Testing six moments of three qubits

X, Y, Z are Pauli matrices. Does any state have these means?
  (a) ⟨Z₁⟩ = 0.4, ⟨X₁X₂⟩ = −0.5, ⟨X₁Z₃⟩ = −0.3, ⟨X₂Z₃⟩ = −0.1, ⟨X₁Y₂Y₃⟩ = 0.5, ⟨Z₁X₂Z₃⟩ = −0.5
  (b) ⟨Z₁⟩ = 0.2, ⟨X₁X₂⟩ = 0.4, ⟨X₁Z₃⟩ = 0.6, ⟨X₂Z₃⟩ = 0.8, ⟨X₁Y₂Y₃⟩ = −0.7, ⟨Z₁X₂Z₃⟩ = 0.5
  (c) ⟨Z₁⟩ = 0.2, ⟨X₁X₂⟩ = −0.8, ⟨X₁Z₃⟩ = 0.8, ⟨X₂Z₃⟩ = −0.8, ⟨X₁Y₂Y₃⟩ = 0.4, ⟨Z₁X₂Z₃⟩ = 0
  (d) ⟨Z₁⟩ = 0.4, ⟨X₁X₂⟩ = 0, ⟨X₁Z₃⟩ = 0.6, ⟨X₂Z₃⟩ = 0.6, ⟨X₁Y₂Y₃⟩ = 0.4, ⟨Z₁X₂Z₃⟩ = 0.7

(a) For A = x₁ + x₂·Z₁ + x₃·X₁X₂ + x₄·X₂Z₃ + x₅·iZ₂Y₃ with real x, every state has ⟨A†A⟩ = xᵀMx ≥ 0. Here Mᵢⱼ is the real part of ⟨Oᵢ†Oⱼ⟩, for the operators O in A:
  M₁₁ = 1; M₁₂ = ⟨Z₁⟩; M₁₃ = ⟨X₁X₂⟩; M₁₄ = ⟨X₂Z₃⟩; M₁₅ = 0
  M₂₂ = 1; M₂₃ = 0; M₂₄ = ⟨Z₁X₂Z₃⟩; M₂₅ = 0
  M₃₃ = 1; M₃₄ = ⟨X₁Z₃⟩; M₃₅ = ⟨X₁Y₂Y₃⟩
  M₄₄ = 1; M₄₅ = 0
  M₅₅ = 1
With the given numbers, M = [[1, 0.4, −0.5, −0.1, 0], [0.4, 1, 0, −0.5, 0], [−0.5, 0, 1, −0.3, 0.5], [−0.1, −0.5, −0.3, 1, 0], [0, 0, 0.5, 0, 1]]. No principal 2 × 2 minor is negative. Completing squares,
  10xᵀMx = (5/2)(x₃ + 2x₅)² + (1/10)(4x₁ + 10x₂ − 5x₄)² + (1/30)(−10x₁ + 15x₃ − 6x₄)² + (1/630)(−10x₁ + 63x₄)² + (1546/315)x₁².

No square has a negative coefficient, which proves nothing by itself. But the means are those of |↑↑↑⟩ − 3|↑↓↑⟩ − 2|↑↓↓⟩ + 2|↓↑↑⟩ + |↓↓↑⟩ − |↓↓↓⟩ (with Z = 1 on ↑), of squared norm 20.

(b) With the given numbers, M = [[1, 0.2, 0.4, 0.8, 0], [0.2, 1, 0, 0.5, 0], [0.4, 0, 1, 0.6, −0.7], [0.8, 0.5, 0.6, 1, 0], [0, 0, −0.7, 0, 1]]. Completing squares,
  10xᵀMx = (1/10)(−7x₃ + 10x₅)² + (1/10)(2x₁ + 10x₂ + 5x₄)² + (1/30)(14x₁ + 12x₃ + 15x₄)² + (1/30)(−16x₁ + 3x₃)² − (82/15)x₁².

The squared forms are independent, so a negative coefficient makes xᵀMx negative for some x, and no state has these means. For example, A = 1 + Z₁ + 3X₁X₂ − 3X₂Z₃ + 2iZ₂Y₃ demands 24 + 2⟨Z₁⟩ + 6⟨X₁X₂⟩ − 6⟨X₂Z₃⟩ − 6⟨Z₁X₂Z₃⟩ − 18⟨X₁Z₃⟩ + 12⟨X₁Y₂Y₃⟩ ≥ 0, but 24 + 2·0.2 + 6·0.4 − 6·0.8 − 6·0.5 − 18·0.6 + 12·(−0.7) = −0.2.

(c) With the given numbers, M = [[1, 0.2, −0.8, −0.8, 0], [0.2, 1, 0, 0, 0], [−0.8, 0, 1, 0.8, 0.4], [−0.8, 0, 0.8, 1, 0], [0, 0, 0.4, 0, 1]]. Completing squares,
  5xᵀMx = (1/5)(x₁ + 5x₂)² + (1/5)(2x₃ + 5x₅)² + (1/5)(−4x₁ + 4x₃ + 5x₄)² + (2/5)(2x₁ − x₃)² + (3/5)x₃².

The means pass, and are those of 2|↑↑↓⟩ + |↑↓↑⟩ + |↑↓↓⟩ − |↓↑↑⟩ − |↓↑↓⟩ + |↓↓↑⟩ − |↓↓↓⟩, of squared norm 10.

(d) With the given numbers, M = [[1, 0.4, 0, 0.6, 0], [0.4, 1, 0, 0.7, 0], [0, 0, 1, 0.6, 0.4], [0.6, 0.7, 0.6, 1, 0], [0, 0, 0.4, 0, 1]]. Completing squares,
  10xᵀMx = (2/5)(2x₃ + 5x₅)² + (6/35)(7x₃ + 5x₄)² + (2/5)(5x₁ + 2x₂ + 3x₄)² + (1/210)(42x₂ + 23x₄)² − (17/42)x₄².

No state has these means: A = 1 + 2Z₁ + 2X₁X₂ − 3X₂Z₃ − iZ₂Y₃ demands 19 + 4⟨Z₁⟩ + 4⟨X₁X₂⟩ − 6⟨X₂Z₃⟩ − 12⟨Z₁X₂Z₃⟩ − 12⟨X₁Z₃⟩ − 4⟨X₁Y₂Y₃⟩ ≥ 0, but 19 + 4·0.4 − 6·0.6 − 12·0.7 − 12·0.6 − 4·0.4 = −0.2.